Temple's inequality by Wick ordering in two dimensions

(a) A particle in two dimensions has H = −∇² + V with V = x⁴/10 + x²y²/2 + 2y⁴ (ħ²/2m = 1). E₀ is its lowest energy. Enclose E₀ from the mean and variance of H in a Gaussian.
(b) As in (a), with V = x⁴/5 + x²y²/2 + 2y⁴.
(c) As in (a), with V = x⁴ + x²y²/2 + 2y⁴.

Bounds are rounded outwards (lower ones down, upper ones up), and energy variances are rounded up. Gaps and percentages come from the rounded numbers as printed.

(a) The ground state is unchanged by every reversal of coordinates that keeps V; let E₁ be the next such level. With V₀ = x² + 25y²/9,
  V − V₀ = (1/10)(x² + 5y²/2 − 5)² + (11/8)(y² − 10/99)² − 2240/891
V₀'s first such excited state is the one that grows as x² times its Gaussian, at 1 + 5/3 + 2 + 2 = 20/3, so E₁ ≥ 20/3 − 2240/891 > 41/10 = ρ. If E₁ ≥ ρ, then (H − E₀)(H − ρ) ≥ 0, so a state of mean energy η < ρ and variance σ² gives Temple's bounds η − σ²/(ρ − η) ≤ E₀ ≤ η.

If a Gaussian φ² gives x the variance α, the Wick powers :x²: = x² − α, :x³: = x³ − 3αx and :x⁴: = x⁴ − 6αx² + 3α² are orthogonal, with ⟨(:xⁿ:)²⟩ = n!αⁿ. Mixed powers are their products. In them, the constant term of Hφ/φ is η and the rest gives σ².

Take φ = e^(−x²/2 − y²), with variances (1/2, 1/4). Then
  Hφ/φ = x⁴/10 + x²y²/2 + 2y⁴ − x² − 4y² + 3
    = (1/10):x⁴: + (1/2):x²y²: + 2:y⁴: − (23/40):x²: − (3/4):y²: + 161/80
  σ² = (1/10)²(3/2) + (1/2)²(1/16) + 2²(3/32) + (23/40)²(1/2) + (3/4)²(1/8) ≤ 0.642
with 58% of that from :y⁴:. So η = 161/80 and E₀ ≥ 161/80 − 0.642/(41/10 − 161/80) > 1.70.

So 1.70 ≤ E₀ ≤ 2.02, a gap of 17% of the zero-point energy. Numerically (uncertified) E₀ ≈ 1.929. On the same scale the lower bound misses it by 12%, and the upper by 4.7%.

(b) With V₀ = x² + 9y²/4,
  V − V₀ = (1/5)(x² + 5y²/4 − 5/2)² + (27/16)(y² − 8/27)² − 151/108
V₀'s first such excited state is the one that grows as x² times its Gaussian, at 1 + 3/2 + 2 + 2 = 13/2, so E₁ ≥ 13/2 − 151/108 > 51/10 = ρ.

Take φ = e^(−x²/2 − y²), with variances (1/2, 1/4). Then
  Hφ/φ = x⁴/5 + x²y²/2 + 2y⁴ − x² − 4y² + 3
    = (1/5):x⁴: + (1/2):x²y²: + 2:y⁴: − (11/40):x²: − (3/4):y²: + 167/80
  σ² = (1/5)²(3/2) + (1/2)²(1/16) + 2²(3/32) + (11/40)²(1/2) + (3/4)²(1/8) ≤ 0.559
with 67% of that from :y⁴:. So η = 167/80 and E₀ ≥ 167/80 − 0.559/(51/10 − 167/80) > 1.901.

So 1.901 ≤ E₀ ≤ 2.088, a gap of 9.2% of the zero-point energy. Numerically (uncertified) E₀ ≈ 2.0388. On the same scale the lower bound misses it by 6.8%, and the upper by 2.4%.

(c) With V₀ = 9x²/4 + 9y²/4,
  V − V₀ = (x² + y²/4 − 9/8)² + (31/16)(y² − 27/62)² − 405/248
V₀'s first such excited state is the one that grows as x² times its Gaussian, at 3/2 + 3/2 + 3 + 3 = 9, so E₁ ≥ 9 − 405/248 > 73/10 = ρ.

Take φ = e^(−x² − y²), with variances (1/4, 1/4). Then
  Hφ/φ = x⁴ + x²y²/2 + 2y⁴ − 4x² − 4y² + 4
    = :x⁴: + (1/2):x²y²: + 2:y⁴: − (19/8):x²: − (7/8):y²: + 83/32
  σ² = (3/32) + (1/2)²(1/64) + 2²(3/32) + (19/8)²(1/8) + (7/8)²(1/8) ≤ 1.28
with 55% of that from :x²:. So η = 83/32 and E₀ ≥ 83/32 − 1.28/(73/10 − 83/32) > 2.321.

Take φ = e^(−3x²/4 − y²), with variances (1/3, 1/4). Then
  Hφ/φ = x⁴ + x²y²/2 + 2y⁴ − 9x²/4 − 4y² + 7/2
    = :x⁴: + (1/2):x²y²: + 2:y⁴: − (1/8):x²: − (5/6):y²: + 5/2
  σ² = (8/27) + (1/2)²(1/36) + 2²(3/32) + (1/8)²(2/9) + (5/6)²(1/8) ≤ 0.769
with 49% of that from :y⁴:. So η = 5/2 and E₀ ≥ 5/2 − 0.769/(73/10 − 5/2) = 11231/4800 > 2.339.

So 2.339 ≤ E₀ ≤ 2.500, a gap of 6.6% of the zero-point energy. Numerically (uncertified) E₀ ≈ 2.4466. On the same scale the lower bounds 2.321 and 2.339 miss it by 5.1% and 4.4%, and the upper bounds 2.594 and 2.500 by 6.0% and 2.2%.